Ground-state bootstrap of a double well coupled to two harmonic modes

On the whole of ℝ³, with ħ = 1, H = ½(p_x² + p_y² + p_z²) + V and
  V = (x² − 2)² + 3(y − x²/2)² + 0.25(z − y)².
Bound the ground energy E₀ on both sides.

Bounds, including derived ones, are rounded outwards (lower ones down, upper ones up). Widths and growth factors come from the printed numbers, and keep two significant digits.

Expanded, V = 1.75x⁴ − 3x²y − 4x² + 3.25y² − 0.5yz + 0.25z² + 4. The ground state is invariant under x → −x. The partial derivatives of V are
  V_x = 7x³ − 6xy − 8x
  V_y = −3x² + 6.5y − 0.5z
  V_z = −0.5y + 0.5z
Stationarity, ⟨[H, O]⟩ = 0, gives
  O = xp_x: ⟨p_x²⟩ = 7⟨x⁴⟩ − 6⟨x²y⟩ − 8⟨x²⟩
  O = yp_y: ⟨p_y²⟩ = −3⟨x²y⟩ + 6.5⟨y²⟩ − 0.5⟨yz⟩
  O = zp_z: ⟨p_z²⟩ = −0.5⟨yz⟩ + 0.5⟨z²⟩
  O = p_y: −3⟨x²⟩ + 6.5⟨y⟩ − 0.5⟨z⟩ = 0
  O = p_z: −0.5⟨y⟩ + 0.5⟨z⟩ = 0
So E₀ = ⟨ε⟩, with ε = 5.25x⁴ − 7.5x²y − 8x² + 6.5y² − yz + 0.5z² + 4.

Every state has ⟨O†O⟩ ≥ 0, and the ground state also has ⟨O†[H, O]⟩ ≥ 0, as O cannot lower its energy. For O = ∂_x + W, with a polynomial W, these are ⟨P⟩ ≥ 0 and ⟨N⟩ ≥ 0, where
  P = xV_x + W² − W_x, N = ½V_xx − 2WV_x + 0.5|∇W|², and likewise in the other variables.

From below:
  O = ∂_x + 0.24x: P₁ = 7x⁴ − 6x²y − 7.9424x² − 0.24
  O = ∂_y + 2.5y − 0.15z − 1.2x²: P₂ = 1.44x⁴ − 9x²y + 0.36x²z + 12.75y² − 1.25yz + 0.0225z² − 2.5
  O = ∂_z − 0.15y + 0.67z − 0.26x²: P₃ = 0.0676x⁴ + 0.078x²y − 0.3484x²z + 0.0225y² − 0.701yz + 0.9489z² − 0.67
  ε − 0.5P₁ − 0.5P₂ − 0.5P₃ = 0.9962x⁴ − 0.039x²y − 0.0058x²z − 4.0288x² + 0.11375y² − 0.0245yz + 0.0143z² + 5.705
This equals 1.5 + vᵀGv, where the positive pivots of G's Gaussian elimination show that it is a sum of squares:
  v = (z, y, x², 1), G = [0.0143, −0.01225, −0.0029, 0; −0.01225, 0.11375, −0.0195, 0; −0.0029, −0.0195, 0.9962, −2.0144; 0, 0, −2.0144, 4.205], pivots ≈ 0.014, 0.10, 0.99, 0.11
Hence E₀ ≥ 1.5.

From above:
  O = ∂_x + 1.7x: N₄ = −23.8x⁴ + 20.4x²y + 37.7x² − 3y − 2.555
  O = ∂_y + 2.5y − 0.09z: N₅ = 15x²y − 0.54x²z − 32.5y² + 3.67yz − 0.09z² + 6.37905
  O = ∂_z − 0.09y + 0.69z + 0.05x²: N₆ = 0.05x²y − 0.05x²z + 0.005x² − 0.09y² + 0.78yz − 0.69z² + 0.4921
  −ε − 0.223N₄ − 0.212N₅ − 0.895N₆ − 0.114V_y − 0.26V_z = 0.0574x⁴ − 0.27395x²y + 0.15923x²z − 0.069575x² + 0.47055y² − 0.47614yz + 0.13663z² + 0.058y − 0.073z − 5.2230231
This equals −5.3 + vᵀGv:
  v = (z, y, x², 1), G = [0.13663, −0.23807, 0.079615, −0.0365; −0.23807, 0.47055, −0.136975, 0.029; 0.079615, −0.136975, 0.0574, −0.0347875; −0.0365, 0.029, −0.0347875, 0.0769769], pivots ≈ 0.14, 0.056, 0.011, 0.032
Hence E₀ ≤ 5.3.

Give weight 1 to x and weight 2 to y, z and each momentum. Both conditions, for all O up to a total weight, and stationarity, for products of two such O, form a semidefinite program in the moments. Its least and greatest ⟨H⟩ bound E₀, and its duals are checked exactly. The width between the bounds is relative to the zero-point energy, E₀ − min V ≈ 3.80.

constraints | free moments | lower | upper | width | seconds
⟨V⟩ with position moments only | 9 | 0 | none | — | 0.009
weight 2, without ⟨O†[H, O]⟩ ≥ 0 | 6 | 1.67 | none | — | 0.01
weight 2 (8 operators) | 6 | 1.67 | 5.05 | 0.89 | 0.03
weight 3 (14 operators) | 15 | 3.56 | 4.77 | 0.32 | 0.04
weight 4 (35 operators) | 31 | 3.7943 | 3.844 | 0.013 | 0.2
weight 5 (56 operators) | 69 | 3.795917 | 3.810 | 0.0037 | 1
weight 6 (112 operators) | 107 | 3.79599457 | 3.79599467 | 2.6×10⁻⁸ | 15

Trial states give E₀ ≤ 4.04 (Hartree product) and E₀ ≤ 3.796012 (34 oscillator states a variable). The bootstrap's upper bound passes the first at weight 4.

With constraints left out at weight 5, each bound's distance from the opposite end of the best interval, [3.79599457, 3.79599467], grows by the factor in brackets:

restriction | lower | upper
no O above weight 2 mixes variables | 3.67 (×1600) | 4.10 (×22)
⟨O†[H, O]⟩ ≥ 0 only to weight 4, stationarity kept | 3.7943 (×22) | 3.844 (×3.4)
⟨O†O⟩ only to weight 4 | 3.79538 (×7.9) | 3.832 (×2.6)
no O of weight 5 acts on x | 3.7943 (×22) | 3.844 (×3.4)
no O of weight 5 acts on z | 3.79555 (×5.7) | 3.834 (×2.7)

The same constraints bound other means. The further columns are uncertified.

mean of | certified at weight 5 | a loose optimum at weight 2, without ⟨O†[H, O]⟩ ≥ 0 | Hartree product state
y | [0.758, 0.770] | 1.01 | 0.76
z | [0.758, 0.770] | 1.01 | 0.76
x² | [1.517, 1.540] | 2.02 | 1.52
y² | [0.842, 0.859] | 1.21 | 0.78
z² | [1.335, 1.353] | 1.75 | 1.29
x²y² | [1.564, 1.606] | not fixed | 1.18
yz | [0.655, 0.672] | 1.06 | 0.58
x²z² | [2.143, 2.199] | not fixed | 1.96
x⁴ | [3.137, 3.200] | 4.06 | 3.01

The covariance of x² and y² is in [0.241, 0.329], so they are correlated. O = x + 0.07xy + 0.02xz − 0.15x³ has zero mean, ⟨O[H, O]⟩ ≤ 0.1572 and ⟨O²⟩ ≥ 0.9194, so E₁ − E₀ ≤ 0.171 (diagonalization gives 0.100). The harmonic approximation min V + ½Σω, with min V ≈ 0 and ω ≈ 0.65, 1.90, 5.56, gives 4.055, which is provably too high.